Lowest level of a crossing of two quantum wells with 150 meV barriers

In this cross-section the outer rectangles reach to infinity. The inner column is 3 nm wide, and the inner row is 6 nm high.

 1  [2]  3
[4] [5] [6]
 7  [8]  9

Brackets mark the well material, with V = 0 and effective mass m = 0.067. Elsewhere V = 150 meV and m = 0.084. Bound the lowest level E of −∇·c∇ + V in the plane, where c = (38.1/m) meV·nm², and its binding energy below the continuum of the quantum wells. Then bound the probabilities of some well-occupied rectangles.

Bounds, including those on the binding energy and probabilities, are rounded outwards (lower ones down, upper ones up). Gaps, binding energies and the probabilities' ranges come from the printed bounds.

In meV and nm, c = 568.7 in the well and 453.6 outside. Motion along any one column or row costs at least that line's one-dimensional lowest level ε.

line | well widths | ε ≥
column 1, 4, 7 | 6 nm | 50.7
column 2, 5, 8 | unbounded | 0
column 3, 6, 9 | 6 nm | 50.7
row 1, 2, 3 | 3 nm | 93.3
row 4, 5, 6 | unbounded | 0
row 7, 8, 9 | 3 nm | 93.3

The outermost lines put the continuum's edge between 50.7143 and 50.7144. With ε as the potential along the other axis, and the smaller c throughout, the adiabatic bound is E ≥ 41.0 by columns and 38.4 by rows. Hard walls around a 6 nm strip give E ≤ 568.7×π²/36 ≤ 156.0, too high to show binding.

Hersch's method gives each shared border its own number p, and adds p∫ψ² over that border to the energy on one side and −p∫ψ² on the other, which changes nothing in total. Each rectangle then separates into intervals with these Robin coefficients at their ends (c∂ψ/∂n + pψ = 0), and E is at least the lowest rectangle's level. The table gives each interval's two coefficients and its ground state, with rounded constants and coordinates measured within the rectangle, and adds up the exact levels, each rounded down.

rectangle | x ends: ground state | y ends: ground state | level ≥
1 | (open, −95): exp(0.209x) | (−195, open): exp(−0.430y) | 150 − 19.9 − 83.9 = 46.2
2 | (95, 95): cos(0.320x − 0.48) | (−85, open): exp(−0.149y) | 58.3 − 12.8 = 45.5
3 | (−95, open): exp(−0.209x) | (−195, open): exp(−0.430y) | 150 − 19.9 − 83.9 = 46.2
4 | (open, −35): exp(0.0615x) | (195, 195): cos(0.290y − 0.87) | −2.2 + 47.7 = 45.5
5 | (35, 35): cos(0.199x − 0.30) | (85, 85): cos(0.208y − 0.62) | 22.6 + 24.5 = 47.1
6 | (−35, open): exp(−0.0615x) | (195, 195): cos(0.290y − 0.87) | −2.2 + 47.7 = 45.5
7 | (open, −95): exp(0.209x) | (open, −195): exp(0.430y) | 150 − 19.9 − 83.9 = 46.2
8 | (95, 95): cos(0.320x − 0.48) | (open, −85): exp(0.149y) | 58.3 − 12.8 = 45.5
9 | (−95, open): exp(−0.209x) | (open, −195): exp(0.430y) | 150 − 19.9 − 83.9 = 46.2

Hence E ≥ 45.5, set by rectangles 2, 4, 6 and 8. Subdividing tightens this. Each row below uses the optimal p on its grid for the lower bound, and Rayleigh–Ritz with piecewise biquadratic functions for the upper one. Those end in exponential tails.

parts per inner side | per open side | numbers p | lower | upper | gap/binding | time
1 | 1 | 12 | 45.88 | 50.07 | 135% | 6 ms
2 | 2 | 60 | 47.40 | 48.01 | 20% | 10 ms
4 | 4 | 264 | 47.562 | 47.632 | 2.3% | 30 ms
8 | 8 | 1104 | 47.600 | 47.619 | 0.61% | 0.1 s
16 | 17 | 4900 | 47.6124 | 47.6166 | 0.14% | 0.5 s

It binds by 3.0977 to 3.1020 meV (the table divides by the first), where the adiabatic bound allows 9.8 and the certificate 5.3.

Add a potential ±v where the ground state has probability P. As a trial state it gives E(±v) ≤ E ± vP, so with E ≤ 47.6166, Hersch's lower bounds on E(+v) and E(−v) confine P.

place | v | E(+v) ≥ | E(−v) ≥ | proved range of P | best trial state
4 | 1 | 47.9133 | 47.2598 | 29.6% to 35.7% | 32.6%
5 | 2 | 47.8788 | 47.3116 | 13.1% to 15.3% | 14.2%
1 | 5 | 47.7716 | 47.4173 | 3.1% to 4.0% | 3.5%
2 | 5 | 47.7552 | 47.4345 | 2.7% to 3.7% | 3.2%
the barrier | 5 | 48.2986 | 46.8827 | 13.6% to 14.7% | 14.2%